Extended Bose–Hubbard model on the plaquette square lattice at filling 1/3

Each site of the infinite plaquette square lattice (disjoint 2×2 plaquettes, joined by link bonds) holds any number of bosons, n = b†b. A site has 2 plaquette bonds and 2 link bonds.
H = −Σ_plaquette K_ij − ½ Σ_link K_ij + 3 Σ_plaquette n_i n_j + (3/2) Σ_link n_i n_j + Σ u_i, with K_ij = b_i†b_j + h.c. and u = 4n(n − 1).
Bound e, the lowest energy per site at mean density ⟨n⟩ = 1/3.

Bounds and percentage ranges are rounded outwards (lower ends down, upper ends up). Gaps and other percentages come from the printed numbers.

Anderson's bound writes H as a sum of overlapping cluster Hamiltonians h, each at least its lowest level. A chemical potential handles the density: replacing u by v = u + 3n shifts e by 1. Each h conserves N = Σ n, so small N can be diagonalized (levels at or near the minimum are rounded down, to certified floors). For the tail of large N, h is bounded by a sum of one-site floors, since ±K_ij ≤ n_i + n_j, and n_i n_j ≥ 0.
A plaquette bond has h = −K₁₂ + 3n₁n₂ + (1/3)(v₁ + v₂). On |1, 1⟩, |2, 0⟩ (symmetrized) it is [5, −2; −2, 14/3]. For N = 0…2 the lowest levels are 0, −0.0001, 2.826. For whole n the floor is (4/3)n² − (4/3)n ≥ 0 on each end, so h ≥ 0 for all N.
A link bond has 1/2 times the h of a plaquette bond.
So e ≥ −1 − 0.0001 − 0.0001 ≥ −1.001.

For the star of bonds around a site, let h be 0.57u + 0.18n at the centre, plus the mean of 0.23u − 0.1n − K + 3n n_centre over its 2 plaquette neighbours, plus the mean of 0.2u − 0.23n − 0.5K + 1.5n n_centre over its 2 link neighbours. For N = 0…5 the lowest levels are 0, −0.742, −0.7425, −0.688, −0.574, 0.026, and none is below 0.751 from there to N = 9. For whole n the floor is 2.28n² − 3.6n ≥ n − 2.32 on the centre, 0.46n² − 1.01n ≥ n − 2.18 on each of 2 tips and 0.4n² − 0.765n ≥ n − 1.93 on each of 2 tips, so h ≥ N − 10.54, which is at least −0.54 from N = 10 on. The stars add up to H with u replaced by u − 0.15n, so e ≥ 0.05 − 0.7425 ≥ −0.693.

Trial states bound e from above. The best Gutzwiller product of one-site states that was found has probabilities P(0), P(1), … ≈ 0.678, 0.311, 0.011, <0.001, … with |⟨b⟩| = 0.54. From its unrounded amplitudes, on-site energy 0.09, neighbours' interaction 0.5 and hopping −0.886 give e ≤ −0.296. Products of clusters of 2 sites, holding 1/2 of the plaquette bonds, give −0.381. Those of 4 sites, holding all the plaquette bonds, give −0.478.

In the table, a cluster's bonds first have equal weights within a class, each with its share of its ends. Then each u, n, K_ij and n_i n_j gets its own weight. The chemical potential is optimized for every entry. Sectors up to the listed N are certified one by one, on symmetric states, which hold the lowest level by Perron–Frobenius. A double star is a bond and every bond that touches it. 'With all neighbours' adds every adjacent site, and all bonds among them. An asterisk means that the tail's floor is reached, so a higher N could do better. Gaps from the reweighted bounds to −0.478 are relative to T = 0.824, the size of the hopping energy in the cluster product.
clusters | sites | N ≤ | states in the largest sector | e ≥ (equal) | e ≥ (reweighted) | gap | seconds
bonds | 2, 2 | 24 | 13 | −1.001 | −1.001 | 63% | 0.1
4-rings | 4, 4, 4 | 5 | 14 | −0.784 | −0.754 | 33% | 0.08
stars | 5 | 9 | 245 | −0.790 | −0.693 | 26% | 0.3
two 4-rings on one bond | 6, 6 | 14 | 5832 | −0.749 | −0.681* | 25% | 5
double stars | 8, 8 | 18 | 80643 | −0.726 | −0.625 | 18% | 150
bonds with all neighbours | 8, 8 | 13 | 38760 | −0.681 | −0.615* | 17% | 36

For the bonds with all neighbours, leaving the weights of n, of u or of the bonds unoptimized gives −0.621, −0.629 or −0.668. With all weights free, also making equivalent sites agree on every P(n) up to n = 4 adds nothing visible. Thus −0.615 ≤ e ≤ −0.478, and the Gutzwiller bound is too high by 22% to 39% of T.

With the hopping scaled by s, using reweighted stars:
s | e ≥ | Gutzwiller e ≤ | its largest |⟨b⟩|
1/4 | −0.148 | −0.010 | 0.48
1/2 | −0.306 | −0.046 | 0.51
3/4 | −0.479 | −0.123 | 0.57
5/4 | −0.922 | −0.521 | 0.55
3/2 | −1.156 | −0.750 | 0.56
2 | −1.634 | −1.220 | 0.56
As e is concave in s, the true hopping energy at s = 1 is at least (−1.634 + 0.478)/1 = −1.156 and at most (−0.478 + 0.148)/0.75 = −0.44.